Sum-rule bounds on the π polarizability of 2-borylphenol

2-Borylphenol, C₆H₇BO, is the planar ring C(OH)–C(BH₂)–CH–CH–CH–CH, numbered 1 to 6 in that order, with O7 on C1 and B8 on C2. The ring atoms lie on a circle in the yz plane, with z pointing from its centre to C1 and numbers increasing from +z towards +y, and outside bonds are radial (120° angles within substituents, O–H turned towards the next ring atom). It has C1–C2 = 1.44, C2–C3 = 1.42, C3–C4 = 1.39, C4–C5 = 1.40, C5–C6 = 1.39, C6–C1 = 1.40, C1–O7 = 1.33, C2–B8 = 1.53, O–H = 0.97, B–H = 1.19 and C–H = 1.09 Å. Ĥ is the Coulomb Hamiltonian of 8 π electrons (48 more are frozen) in 8 orbitals: π₁² π₂² π₃² π₄² of Hartree–Fock (RHF) in cc-pVDZ, and the 4 virtual π combinations closest to the STO-3G space. Its rounded integrals define a finite-basis problem, not the continuum one. Energies are in Eh, with totals counted from E(RHF) = −330.844 Eh. The Fock levels are π₁ −0.596 (66% on O7), π₂ −0.481 (22% on C4), π₃ −0.350 (29% on C2), π₄ −0.313 (32% on C4), π₅ 0.148 (46% on B8), π₆ 0.247 (28% on C1), π₇ 0.308 (39% on B8) and π₈ 0.474 (21% on C2). Percentages are uncertified weights of orbitals on atoms and, below, of vectors in excitations i → a of the RHF determinant (only the largest are listed).

ψ is the lowest of 1764 ¹A′ states (in Cs). An excited state n, at ω above it, has strength s = |⟨n|Y|ψ⟩|², where Y sums the electrons' coordinates. Bound α_yy = 2Σs/ω, and likewise α_zz, in atomic units, from the sums m_k = Σsωᵏ, which are expectation values in ψ, and a sharp floor under ω. Bounds are rounded outwards. Widths are taken from the printed bounds; other table entries, intermediate steps and diagnostics use unrounded values.

Y takes ψ into 1763 excited ¹A′ states, as 31% π₄ → π₅, 23% π₃ → π₅ and 21% π₃ → π₆. The lowest (57% π₄ → π₅) has ω ≥ Δ = 0.217. Both ψ and Δ come from an untimed diagonalization, and are then verified. The sums are m₀ = 5.94091, m₁ = 2.19156, m₂ = 0.875394 and m₃ = 0.387168. Putting every ω at Δ gives Unsöld's α_yy ≤ 2m₀/Δ = 11.882/0.217 ≈ 54.8. The mean is a₁ = m₁/m₀ = 0.36889, so by convexity α_yy ≥ 11.882/0.36889 ≈ 32.2. With the variance b₁² = m₂/m₀ − a₁² ≈ 0.01127, the worst case is a 2×2 matrix with elements a₁, b₁ and a* that has one level at Δ. That needs a* = 0.217 + 0.01127/(0.36889 − 0.217) ≈ 0.2912, so α_yy ≤ 11.882/(0.36889 − 0.01127/0.2912) ≈ 36.0. From m₃ the true element is a₂ ≈ 0.5907, and 11.882/(0.36889 − 0.01127/0.5907) ≈ 33.96 is a lower bound again. In general the sums through m_2k fix k Lanczos steps, and α_yy = 2m₀/(a₁ − b₁²/(a₂ − b₂²/…)). As the derivatives of 1/ω alternate in sign, this is too low when cut off after a_k (Gauss), and too high when closed by the a* that puts a pole at Δ (Radau):
k | a_k | b_k | a* | α_yy ≥ | ≤ | width/middle
1 | 0.3689 | 0.1062 | 0.2912 | 32.2 | 36.0 | 11%
2 | 0.5907 | 0.3108 | 0.5395 | 33.96 | 34.80 | 2.4%
3 | 0.8703 | 0.3476 | 0.5824 | 34.40 | 34.59 | 0.55%
4 | 1.173 | 0.4972 | 0.6354 | 34.475 | 34.524 | 0.14%
5 | 1.188 | 0.6411 | 0.9603 | 34.494 | 34.512 | 0.052%
6 | 1.657 | 0.7979 | 1.131 | 34.5020 | 34.5081 | 0.018%

The 6 steps take 22 ms. At k = 2, Gauss puts the rounded strengths 5.116 at 0.326 and 0.825 at 0.633, and Radau 1.200 at 0.217, 4.605 at 0.393 and 0.135 at 0.889. The uncertified spectrum's main lines are 2.08 at 0.289 (56% π₃ → π₅), 0.783 at 0.372 (55% π₄ → π₆) and 1.27 at 0.429 (41% π₄ → π₇). Radau's pole at Δ gives 32% of its bound, and the real level 12% of α_yy. The upper side has 34% of the unrounded slack. The oscillator strengths sum to 2m₁ = 4.38, against 8 active electrons.

Z takes ψ into 1763 excited ¹A′ states, as 30% π₄ → π₆, 28% π₃ → π₅ and 12% π₄ → π₇. The lowest (57% π₄ → π₅) has ω ≥ Δ = 0.217. Here m₀ = 5.752, so α_zz ≤ 11.50/0.217 < 53.1, and then:
k | a_k | b_k | a* | α_zz ≥ | ≤ | width/middle
1 | 0.4015 | 0.08745 | 0.2585 | 28.6 | 31.0 | 8.1%
2 | 0.7071 | 0.3196 | 0.4446 | 29.44 | 29.85 | 1.4%
3 | 0.9536 | 0.4906 | 0.6900 | 29.59 | 29.71 | 0.40%
4 | 1.254 | 0.5195 | 0.6955 | 29.636 | 29.669 | 0.11%

By each table's last row, the difference α_yy − α_zz lies in [4.8330, 4.8721], and its sign is settled at k = 1. At a frequency ν < 0.217, 2/ω becomes 1/(ω − ν) + 1/(ω + ν). At k = 6, the ν² coefficient of α_yy lies in [348.9, 350.9], and α_yy(ν) in:
ν | k = 1 | k = 2 | k = 6
0.065 | [33.2, 38.2] | [35.2, 36.6] | [36.057, 36.076]
0.13 | [36.7, 47.8] | [39.9, 43.9] | [42.01, 42.18]
0.2 | [45.6, 142.0] | [53.1, 105.5] | [65.2, 76.6]